Critical couplings of the well e^(−3r) (1 − 3e^(−r))², from Birman–Schwinger traces

In the continuum in three dimensions, H = −∇² − g v(r) (ħ = 1, mass ½), with v(r) = e^(−3r) (1 − 3e^(−r))². Bound states with ℓ = 0 appear at couplings g₁ < g₂ < …. Bound the first two from the sums Tₙ = Σⱼ gⱼ⁻ⁿ, then repeat for v multiplied by e^(−r) and for v multiplied by r.

Bounds are rounded outwards (lower ones down, upper ones up). Percentages come from the printed numbers.

At zero energy the reduced radial function obeys f″ = −g v f. Starting from f(∞) = 1, it is regular when the Jost function D(g) = f(0) vanishes. In f = Σ(−g)ⁿfₙ, with f₀ = 1, each fₙ₊₁ is v fₙ integrated twice from infinity. With D = Σ(−g)ⁿdₙ:

v f₀ = e^(−3r) − 6e^(−4r) + 9e^(−5r)
f₁ = e^(−3r)/9 − 3e^(−4r)/8 + 9e^(−5r)/25
d₁ = 1/9 − 3/8 + 9/25 = 173/1800 ≈ 0.09611111
v f₁ = e^(−6r)/9 − 25e^(−7r)/24 + 361e^(−8r)/100 − 1107e^(−9r)/200 + 81e^(−10r)/25
f₂ = e^(−6r)/324 − 25e^(−7r)/1176 + 361e^(−8r)/6400 − 41e^(−9r)/600 + 81e^(−10r)/2500
d₂ = 1/324 − 25/1176 + 361/6400 − 41/600 + 81/2500 = 1461121/635040000 ≈ 0.002300833
d₃ ≈ 0.00002479902, d₄ ≈ 1.523561×10⁻⁷, d₅ ≈ 6.055493×10⁻¹⁰

Decimals are shown rounded, and later steps use unrounded values. D is the determinant Π(1 − g/gⱼ) of a positive kernel, so T₁ = d₁, T₂ = d₁T₁ − 2d₂, and so on by Newton's identities:

T₂ = 29929/3240000 − 1461121/317520000 = 1471921/317520000 ≈ 0.004635680
T₃ ≈ 0.0004455403 − 0.0002211356 + 0.00007439707 ≈ 0.0002988018
T₄ ≈ 0.000028718170 − 0.000010665925 + 2.383462×10⁻⁶ − 6.09424×10⁻⁷ ≈ 0.00001982628
T₅ ≈ 1.321378×10⁻⁶

Positivity means Tₙ^(−1/n) < g₁ < Tₙ₋₁/Tₙ. By Bonferroni's inequalities, the first zero of D cut off at order n is a lower bound for odd n and an upper one for even n. A validated node count gives 14.990361 < g₁ < 14.990362, and brackets give each printed bound's relative error, from the middle of that interval.

n | Tₙ^(−1/n) | Tₙ₋₁/Tₙ | zero at order n
1 | 10.4 (31%) | none | 10.4 (31%)
2 | 14.68 (2.1%) | 20.8 (39%) | 19.7 (31%)
3 | 14.957 (0.22%) | 15.52 (3.5%) | 14.82 (1.1%)
4 | 14.9861 (0.028%) | 15.071 (0.54%) | 15.001 (0.071%)
5 | 14.98975 (0.0041%) | 15.005 (0.098%) | 14.98991 (0.0030%)

Four traces also define a 2×2 Ritz problem, (T₁ − gT₂)(T₃ − gT₄) = (T₂ − gT₃)², or g² − 198.1786g + 2752.933 = 0. Its roots G₁ ≈ 15.0312 and G₂ ≈ 183.15 give g₁ ≤ 15.032, 1.9 times closer than T₃/T₄, and g₂ ≤ 184. Taking G₂⁻⁴ ≈ 8.89×10⁻¹⁰ out of T₄ raises that trace's bound from 14.98613 to g₁ ≥ 14.98630, which removes 4.0% of its error. Taking G₁⁻² ≈ 0.0044260 out of T₂ gives g₂ ≥ 69.0, which is 16% below the node count's g₂ ≈ 82.391.

For v multiplied by e^(−r):
v f₀ = e^(−4r) − 6e^(−5r) + 9e^(−6r)
f₁ = e^(−4r)/16 − 6e^(−5r)/25 + e^(−6r)/4
d₁ = 1/16 − 6/25 + 1/4 = 29/400 = 0.0725
v f₁ = e^(−8r)/16 − 123e^(−9r)/200 + 901e^(−10r)/400 − 183e^(−11r)/50 + 9e^(−12r)/4
f₂ = e^(−8r)/1024 − 41e^(−9r)/5400 + 901e^(−10r)/40000 − 183e^(−11r)/6050 + e^(−12r)/64
d₂ = 1/1024 − 41/5400 + 901/40000 − 183/6050 + 1/64 ≈ 0.001286036
d₃ ≈ 0.00001009231, d₄ ≈ 4.453627×10⁻⁸
T₂ = 841/160000 − 2688947/1045440000 ≈ 0.002684178
T₃ ≈ 0.0001946029 − 0.00009323761 + 0.00003027693 ≈ 0.0001316422
T₄ ≈ 9.544061×10⁻⁶ − 3.451950×10⁻⁶ + 7.316926×10⁻⁷ − 1.781451×10⁻⁷ ≈ 6.645659×10⁻⁶
Then g² − 252.6452g + 4600.687 = 0, so 19.6956 ≤ g₁ ≤ 19.755 and, from T₂, 90 ≤ g₂ ≤ 233.

For v multiplied by r:
v f₀ = r e^(−3r) − 6r e^(−4r) + 9r e^(−5r)
f₁ = (2/27 + r/9)e^(−3r) − (3/16 + 3r/8)e^(−4r) + (18/125 + 9r/25)e^(−5r)
d₁ = 2/27 − 3/16 + 18/125 = 1651/54000 ≈ 0.03057407
v f₁ = (2r/27 + r²/9)e^(−6r) − (91r/144 + 25r²/24)e^(−7r) + (5807r/3000 + 361r²/100)e^(−8r) − (5103r/2000 + 1107r²/200)e^(−9r) + (162r/125 + 81r²/25)e^(−10r)
f₂ = (7/5832 + r/243 + r²/324)e^(−6r) − (1087/172872 + 1237r/49392 + 25r²/1176)e^(−7r) + (39473/3072000 + 5611r/96000 + 361r²/6400)e^(−8r) − (977/81000 + 3341r/54000 + 41r²/600)e^(−9r) + (567/125000 + 81r/3125 + 81r²/2500)e^(−10r)
d₂ = 7/5832 − 1087/172872 + 39473/3072000 − 977/81000 + 567/125000 ≈ 0.0002359405
d₃ ≈ 8.178877×10⁻⁷, d₄ ≈ 1.579364×10⁻⁹
T₂ = 2725801/2916000000 − 52860608407/112021056000000 ≈ 0.0004628930
T₃ ≈ 0.000014152525 − 7.213662×10⁻⁶ + 2.453663×10⁻⁶ ≈ 9.392526×10⁻⁶
T₄ ≈ 2.871678×10⁻⁷ − 1.092152×10⁻⁷ + 2.500616×10⁻⁸ − 6.317455×10⁻⁹ ≈ 1.966413×10⁻⁷
Then g² − 593.5072g + 25994.74 = 0, so 47.488 ≤ g₁ ≤ 47.62 and, from T₂, 213 ≤ g₂ ≤ 546.

In these two cases node counts give g₁ ≈ 19.7011 and 47.501, and g₂ ≈ 107.57 and 266.60, so g₂/g₁ goes from 5.50 to 5.46 and 5.61. Bargmann's 1/T₁ now falls short of g₁ by 30% and 31%, and T₂^(−1/2) by 2.0% and 2.2%.